Bazley's bounds for two particles on a sphere, with van der Waals repulsion

Two spin-½ fermions on the surface of a sphere in ℝ³ have H = −½(∇₁² + ∇₂²) + V, with V = 10/r⁶ along the chord r, for unit radius. E is the lowest level of symmetry ¹P°, whose states are functions of r times z₁ + z₂.

Bounds are rounded outwards (lower ones down, upper ones up). Gaps come from the printed numbers.

Write the state as f(r) times the free state with orbital momenta 0 and 1. On f, H = 1 + K + V, and means ⟨…⟩ have the weight r(4 − r²) on [0, 2]. Here Krᵏ = ¼k(k + 4) rᵏ − k² rᵏ⁻², so Kr² = −4 + 3r². ⟨Krᵏ⟩ = 0 gives ⟨r²⟩ = 4/3, ⟨r⁴⟩ = 8/3, ⟨r⁶⟩ = 32/5, ⟨r⁸⟩ = 256/15 and ⟨r¹⁰⟩ = 1024/21.

K has eigenfunctions f₀ = 1 and f₁ = 1 − (3/4)r², at 0 and 3, and ⟨f₁²⟩ = ⟨1 − (3/2)r² + (9/16)r⁴⟩ = 1 − 2 + 3/2 = 1/2. If P projects on the first n, Schwarz's inequality gives Bazley's V ≥ P(PV⁻¹P)⁻¹P. K plus this smaller operator is an n × n matrix with all other levels untouched, so its levels are lower bounds. V⁻¹ = r⁶/10 needs
⟨f₀|r⁶|f₀⟩ = ⟨r⁶⟩ = 32/5
⟨f₀|r⁶|f₁⟩ = ⟨r⁶ − (3/4)r⁸⟩ = 32/5 − 64/5 = −32/5
⟨f₁|r⁶|f₁⟩ = ⟨r⁶ − (3/2)r⁸ + (9/16)r¹⁰⟩ = 32/5 − 128/5 + 192/7 = 288/35.
Normalized, V⁻¹ ≈ [[0.6400, −0.9051], [−0.9051, 1.646]], which is inverted before rounding.
n = 1 gives the level 10/(32/5) ≈ 1.563 < 3, so E − 1 ≥ 1.562.
For n = 2, inverting and adding K gives [[7.0313, 3.8670], [3.8670, 5.7344]], with lowest eigenvalue 6.38285 − √(0.64845² + 3.8670²) ≈ 2.462 < 8, so E − 1 ≥ 2.461.

Against the weight's r, ⟨r⁻⁶⟩ diverges, so first-order theory gives no upper bound. Here are the bounds on E − 1, with gaps relative to V's shift of this level, about 2.63.
n | lower | below the final upper bound
1 | 1.562 | 41%
2 | 2.461 | 6.5%
4 | 2.578 | 2.0%
8 | 2.6291 | 0.072%
16 | 2.6309892 | 0.00027%
32 | 2.6309962291 | 3.4×10⁻⁷%
Inner projections and Rayleigh–Ritz on 24 powers of r, odd ones included and the trial ones starting at r³ (0.26 s), give 2.630996222 ≤ E − 1 ≤ 2.630996238. Altogether 3.6309962291 ≤ E ≤ 3.630996238.